Order of two Bloch levels at Γ in a hexagonal lattice with plane group p3m1

A particle in the infinite continuum has H = −∇² + V, with

V = 0.4 C₁ + 0.3 C₂ − 0.2 C₃
C₁ = sin x − sin y − sin(x − y)
C₂ = cos(2x − y) + cos(x − 2y) + cos(x + y)
C₃ = cos 2x + cos 2y + cos(2x − 2y)

The coordinates are the phases bᵢ·r of the cell's reciprocal basis, so ∇² = ∂x² + ∂x∂y + ∂y², with energies in units of ħ²b₁²/2m. Reciprocal vectors G = (h, j) have integer entries, and |G|² = h² + hj + j².

At Bloch vector k = (0, 0), sector A is even under (x, y) → (−x + y, −x) and (−y, −x). Sector B is odd under (−x + y, y) and (−y, −x). Bound their lowest levels, E_A and E_B, and Δ = E_B − E_A.

Bounds are rounded outwards (lower ones down, upper ones up), and each term in a sum's upper bound is rounded up. Percentages, and bounds on Δ for this V, come from the printed numbers.

Term by term V ≥ −(0.4×3 + 0.3×3 + 0.2×3) = −2.7, and subdividing the cell proves V ≥ v = −1.03.

Sector A has symmetrized waves of kinetic energy 0, 1, 1, …, of which four are needed.

function | kinetic energy t | mean square
f₁ = 1 | 0 | 1
f₂ = sin x − sin y − sin(x − y) | 1 | 3/2
f₃ = cos(2x − y) + cos(x − 2y) + cos(x + y) | 3 | 3/2
f₄ = cos 2x + cos 2y + cos(2x − 2y) | 4 | 3/2

C₁f₁ = f₂
C₂f₁ = f₃
C₃f₁ = f₄
Vf₁ = 0.4 f₂ + 0.3 f₃ − 0.2 f₄

So f₁ has energy θ = 0, and squared couplings (after normalization) w₂ = 0.4²×(3/2) = 0.24, w₃ = 0.3²×(3/2) = 0.135 and w₄ = 0.2²×(3/2) = 0.06. W = V − v is nonnegative with mean 1.03 in f₁, so Cauchy–Schwarz gives W ≥ |Wf₁⟩⟨Wf₁|/⟨f₁, Wf₁⟩ (Aronszajn). This rank-one term lifts the lowest level of −∇² + v from −1.03 to at least E, for any E between that and the next level, −0.03, at which Σ w/(t + v − E) ≤ 1.03²/(E + 1.03) − 1.03. At E = −0.42 the left side is 0.24/0.39 + 0.135/2.39 + 0.06/3.39 ≤ 0.616 + 0.057 + 0.018 = 0.691 and the right is at least 0.709, so E_A ≥ −0.42. V averages 0.4 in f₂, so f₁ + u f₂ has energy (1.2 u + 2.1 u²)/(1 + 1.5 u²), and u = −0.26 gives E_A ≤ −0.15.

Sector B starts at t = 3, 7, 7, …, of which five are needed.

function | t | mean square
g₁ = sin(2x − y) − sin(x − 2y) − sin(x + y) | 3 | 3/2
g₂ = cos(3x − 2y) − cos(3x − y) − cos(2x − 3y) + cos(2x + y) + cos(x − 3y) − cos(x + 2y) | 7 | 3
g₃ = sin(3x − 2y) + sin(3x − y) − sin(2x − 3y) − sin(2x + y) − sin(x − 3y) − sin(x + 2y) | 7 | 3
g₄ = sin(4x − 2y) − sin(2x − 4y) − sin(2x + 2y) | 12 | 3/2
g₅ = sin(4x − 3y) + sin(4x − y) − sin(3x − 4y) − sin(3x + y) − sin(x − 4y) − sin(x + 3y) | 13 | 3

C₁g₁ = (1/2) g₂
C₂g₁ = −g₁ + (1/2) g₄
C₃g₁ = −(1/2) g₃ + (1/2) g₅
Vg₁ = −0.3 g₁ + 0.2 g₂ + 0.1 g₃ + 0.15 g₄ − 0.1 g₅

Here θ = 3 − 0.3 = 2.7, and w₂ = 0.2²×2 = 0.08, w₃ = 0.1²×2 = 0.02, w₄ = 0.15² = 0.0225 and w₅ = 0.1²×2 = 0.02. Now W has mean 0.73, and E = 2.666 lies between 1.97 and 5.97. The sum is 0.1/3.304 + 0.0225/8.304 + 0.02/9.304 ≤ 0.0303 + 0.0028 + 0.0022 = 0.0353, against 0.73²/0.696 − 0.73 ≥ 0.0356, so E_B ≥ 2.666. V averages −0.15 in g₂, so g₁ + u g₂ has energy (2.7 + 0.8 u + 13.7 u²)/(1 + 2 u²), and u = −0.048 gives E_B ≤ 2.681.

So far 2.816 ≤ Δ ≤ 3.101, which already puts A lower. Now let P project on a sector's n functions of least kinetic energy, listed above or not. Ritz's upper bound ignores the rest. Schur's lower bound keeps the couplings to them, but lowers V to −1.03 among them. Aronszajn's lowers W = V + 1.03 ≥ 0 to WP(PWP)⁻¹PW, and also bounds the second level, which Temple's inequality needs.

sector | n | Ritz (upper) | Schur | Aronszajn | Temple | (upper − best lower)/splitting | time
A | 1 | 0.00 | −0.55 | −0.42 | no bound | 15% | 4 ms
A | 3 | −0.165 | −0.211 | −0.206 | −0.270 | 1.4% | 4 ms
A | 8 | −0.19757 | −0.19787 | −0.19786 | −0.19987 | 0.010% | 3 ms
A | 19 | −0.19783499 | −0.19783503 | −0.19783503 | −0.19783577 | 1.4×10⁻⁶% | 4 ms
B | 1 | 2.700 | 2.664 | 2.666 | 2.656 | 1.2% | 3 ms
B | 3 | 2.6751 | 2.6709 | 2.6710 | 2.6660 | 0.14% | 4 ms
B | 8 | 2.6713692 | 2.6713622 | 2.6713623 | 2.6713370 | 0.00024% | 4 ms

Hence 2.86919729 ≤ Δ ≤ 2.86920423, and A is lower. Among all the levels at this k (uncertified), E_A is band 1 and E_B is band 8.

First-order perturbation theory gives Δ = 2.7. Second order gives 0 − 0.24/1 − 0.135/3 − 0.06/4 ≈ −0.30000 for A, which is provably too low, by about 3.6% of |Δ|. For B it gives 2.7 − 0.1/4 − 0.0225/9 − 0.02/10 ≈ 2.67050, which is provably too low, by about 0.030% of |Δ|.

With λV in place of V, the two unrounded second-order sums predict Δ ≈ 3 − 0.3 λ + 0.2705 λ².

λ | predicted | certified Δ
−1 | 3.57 | [3.74, 3.75]
0.25 | 2.94 | [2.93, 2.94]
0.5 | 2.92 | [2.90, 2.91]
1 | 2.97 | [2.86, 2.87]
2 | 3.48 | [2.88, 2.89]
4 | 6.13 | [3.02, 3.03]